Density-matrix bounds for HCNH as N–C–H1 bends, (5e, 4o)

The model geometry is planar Cs, with these bond lengths in Å: C–N 1.23; C–H1 1.11; N–H2 1.03. Angles: H1–C–N 125°, H2–N–C 118°. Dihedral: H1–C–N–H2 180°. From there the angle N–C–H1 is set to θ = 90°, 105°, 120°, 135°, 150°, 165° and 180°, the two arms turning rigidly in the molecular plane. At each point H is the Coulomb Hamiltonian of 5 electrons in the 4 natural orbitals of a ²A′ CASSCF/cc-pVDZ solution, with 5 inner orbitals (5 a′) kept full. This finite model is defined by its integrals in double precision, and its lower bounds say nothing about the continuum.

Orbitals at 120° (Cs labels; main atomic weights):
1 (a′): in-plane π(C–N); N 2p 61%, C 2p 15%
2 (a″): π(C–N); N 2p 60%, C 2p 40%
3 (a′): in-plane π*(C–N); C 2p 55%, N 2p 18%
4 (a″): π*(C–N); C 2p 59%, N 2p 41%

E(θ) is H's lowest doublet eigenvalue, in millihartree (mEh) from −93.401 hartree. The correlation energy will mean its depth below Φ, the high-spin determinant of these orbitals with most weight in that state. How do the lower bounds hold up along this path, and what do they prove about its shape?

Energy bounds are rounded outwards (lower ones down, upper ones up). The gaps and percentages that follow come from the printed numbers, and are rounded up where marked ≤.

⟨H⟩ is linear in the one- and two-electron density matrices (the moments), so its minimum under conditions that every state obeys is a lower bound, here certified in interval arithmetic. The minimizing moments are called the optimum. With annihilators a, occupations n = a†a and their total N, ⟨B†B⟩ ≥ 0 for any linear combination B of monomials aa (D), a†a† (Q) or a†a (G). For aaa (T1) or a†aa (T2), the three-electron terms cancel in ⟨B†B + BB†⟩ ≥ 0. With S_z = S = 1/2, the sum rules are ⟨X(N↑ − 3)⟩ = ⟨X(N↓ − 2)⟩ = ⟨XS₊⟩ = 0 for X = 1 or a†a.

Full CI gives the trial state Ψ (²A′), which is numerically exact, so the gaps below are the lower bounds' own slack.
θ | natural occupations | weight of Φ | correlation energy | E ≤
90° | 1.97 1.92 1.03 0.08 | 0.94 | 51.1 | −8.601
105° | 1.97 1.92 1.02 0.08 | 0.94 | 49.6 | −35.763
120° | 1.98 1.92 1.02 0.08 | 0.95 | 47.5 | −47.024
135° | 1.98 1.92 1.02 0.08 | 0.95 | 45.8 | −44.840
150° | 1.98 1.92 1.02 0.08 | 0.95 | 44.7 | −33.059
165° | 1.98 1.92 1.02 0.08 | 0.95 | 44.1 | −18.440
180° | 1.98 1.92 1.02 0.08 | 0.95 | 43.4 | −12.497

Lower bounds, with each gap as a share of the correlation energy:
θ | DQ | DQG | DQG+T1 | DQG+T1+T2
90° | −69.4 (119%) | −9.817 (2.4%) | −8.602 (≤ 0.0020%) | −8.602 (≤ 0.0020%)
105° | −93.4 (116%) | −36.785 (2.1%) | −35.764 (≤ 0.0021%) | −35.764 (≤ 0.0021%)
120° | −101.1 (114%) | −47.893 (1.8%) | −47.025 (≤ 0.0022%) | −47.025 (≤ 0.0022%)
135° | −96.5 (113%) | −45.628 (1.7%) | −44.841 (≤ 0.0022%) | −44.841 (≤ 0.0022%)
150° | −84.0 (114%) | −33.831 (1.7%) | −33.060 (≤ 0.0023%) | −33.060 (≤ 0.0023%)
165° | −70.1 (117%) | −19.244 (1.8%) | −18.441 (≤ 0.0023%) | −18.441 (≤ 0.0023%)
180° | −63.3 (117%) | −13.269 (1.8%) | −12.498 (≤ 0.0024%) | −12.498 (≤ 0.0024%)
mean seconds | 0.04 | 0.07 | 0.09 | 0.2

Next is the DQG optimum, uncertified. An eigenvalue is the least value of a condition's mean square over B with coefficients of norm 1 (– if above −10⁻⁵).
θ | DQG gap | largest difference from Ψ's occupations | T1 eigenvalue | T2 eigenvalue | gap closed by T1
90° | 1.216 | 0.0044 | −0.0026 | −0.0028 | 99.9%
105° | 1.022 | 0.0035 | −0.0022 | −0.0025 | 99.9%
120° | 0.869 | 0.0029 | −0.0019 | −0.0022 | 99.9%
135° | 0.788 | 0.0026 | −0.0017 | −0.0020 | 99.9%
150° | 0.772 | 0.0026 | −0.0016 | −0.0019 | 99.9%
165° | 0.804 | 0.0028 | −0.0017 | −0.0020 | 99.9%
180° | 0.772 | 0.0027 | −0.0016 | −0.0019 | 99.9%

At 90°, where the DQG gap is largest in mEh, Ψ has the leading weights |2210⟩ 0.945, |1121⟩ 0.027, |2012⟩ 0.023 (digits are occupations of that point's natural orbitals, in order). The DQG optimum violates T1, for example on orbitals 1 [mixed], 2 [π(C–N)], 3 [in-plane π*(C–N)] and 4 [π*(C–N)]. Take B₁ = a₂↓a₂↑a₁↓ and B₂ = a₄↓a₃↓a₂↑ (braces are anticommutators).
rounded mean of | Ψ | DQG
{B₁†, B₁} = n₁↓n₂↑n₂↓ + (1−n₁↓)(1−n₂↑)(1−n₂↓) = 1 − n₁↓ − n₂↑ − n₂↓ + n₁↓n₂↑ + n₁↓n₂↓ + n₂↑n₂↓ | 0.9457 | 0.9431
{B₂†, B₂} = n₂↑n₃↓n₄↓ + (1−n₂↑)(1−n₃↓)(1−n₄↓) | 0.0076 | 0.0077
{B₁†, B₂} = −[n₂↑ + (1−n₂↑)]a†₁↓a†₂↓a₄↓a₃↓ = −a†₁↓a†₂↓a₄↓a₃↓ | −0.0812 | −0.0889
In the last column the cross term's size exceeds the Cauchy–Schwarz limit √(0.9431×0.0077) = 0.0852. For B = B₁ + 9B₂, ⟨B†B + BB†⟩ = 0.9431 + 81×0.0077 − 18×0.0889 = −0.0334, against 0.0997 in Ψ. Alone, this 2×2 block gives E ≥ −9.786, closing 2.5% of the gap.

At 120°, Ψ has the leading weights |2210⟩ 0.947, |2012⟩ 0.027, |1121⟩ 0.019. The DQG optimum violates T1, for example on orbitals 1 [in-plane π(C–N)], 2 [π(C–N)], 3 [in-plane π*(C–N)] and 4 [π*(C–N)]. Take B₁ = a₂↓a₂↑a₁↓, B₂ = a₄↑a₃↓a₂↓ and B₃ = a₄↓a₃↓a₂↑.
rounded mean of | Ψ | DQG
{B₁†, B₁} = n₁↓n₂↑n₂↓ + (1−n₁↓)(1−n₂↑)(1−n₂↓) = 1 − n₁↓ − n₂↑ − n₂↓ + n₁↓n₂↑ + n₁↓n₂↓ + n₂↑n₂↓ | 0.9477 | 0.9462
{B₂†, B₂} = n₂↓n₃↓n₄↑ + (1−n₂↓)(1−n₃↓)(1−n₄↑) | 0.0129 | 0.0140
{B₃†, B₃} = n₂↑n₃↓n₄↓ + (1−n₂↑)(1−n₃↓)(1−n₄↓) | 0.0063 | 0.0066
{B₁†, B₂} = [n₂↓ + (1−n₂↓)]a†₁↓a†₂↑a₄↑a₃↓ = a†₁↓a†₂↑a₄↑a₃↓ | −0.1095 | −0.1163
{B₁†, B₃} = −[n₂↑ + (1−n₂↑)]a†₁↓a†₂↓a₄↓a₃↓ = −a†₁↓a†₂↓a₄↓a₃↓ | 0.0708 | 0.0782
{B₂†, B₃} = [n₃↓ + (1−n₃↓)]a†₂↓a†₄↑a₄↓a₂↑ = a†₂↓a†₄↑a₄↓a₂↑ | −0.0077 | −0.0082
For B = B₁ + 5B₂ − 4B₃, the last column gives ⟨B†B + BB†⟩ = 0.9462 + 25×0.0140 + 16×0.0066 − 10×0.1163 − 8×0.0782 + 40×0.0082 = −0.0588, against 0.0176 in Ψ. Alone, this 3×3 block gives E ≥ −47.486, closing 47% of the gap.

At 180°, Ψ has the leading weights |2210⟩ 0.954, |2012⟩ 0.029, |1121⟩ 0.014. The DQG optimum violates T1, for example on orbitals 1 [in-plane π(C–N)], 2 [π(C–N)], 3 [in-plane π*(C–N)] and 4 [π*(C–N)]. Take B₁ = a₂↓a₂↑a₁↓ and B₂ = a₄↑a₃↓a₂↓.
rounded mean of | Ψ | DQG
{B₁†, B₁} = n₁↓n₂↑n₂↓ + (1−n₁↓)(1−n₂↑)(1−n₂↓) = 1 − n₁↓ − n₂↑ − n₂↓ + n₁↓n₂↑ + n₁↓n₂↓ + n₂↑n₂↓ | 0.9546 | 0.9531
{B₂†, B₂} = n₂↓n₃↓n₄↑ + (1−n₂↓)(1−n₃↓)(1−n₄↑) | 0.0090 | 0.0097
{B₁†, B₂} = [n₂↓ + (1−n₂↓)]a†₁↓a†₂↑a₄↑a₃↓ = a†₁↓a†₂↑a₄↑a₃↓ | 0.0924 | 0.0988
In the last column the cross term's size exceeds the Cauchy–Schwarz limit √(0.9531×0.0097) = 0.0962. For B = B₁ − 9B₂, ⟨B†B + BB†⟩ = 0.9531 + 81×0.0097 − 18×0.0988 = −0.0396, against 0.0204 in Ψ. Alone, this 2×2 block gives E ≥ −13.199, closing 9.1% of the gap.

One point's lower bound and another's upper bound enclose E(180°) − E(120°), which the trial energies put at 34.527.
conditions | at least | at most | width over that
DQG | −13.269 − (−47.024) = 33.755 | −12.497 − (−47.893) = 35.396 | 4.8%
DQG+T1 | −12.498 − (−47.024) = 34.526 | −12.497 − (−47.025) = 34.528 | 0.0058%
DQG+T1+T2 | −12.498 − (−47.024) = 34.526 | −12.497 − (−47.025) = 34.528 | 0.0058%
DQG proves that 120° is the lowest of these points in this orbital space, whereas DQ cannot rule out 90°, 105°, 135°, 150°, 165° or 180°.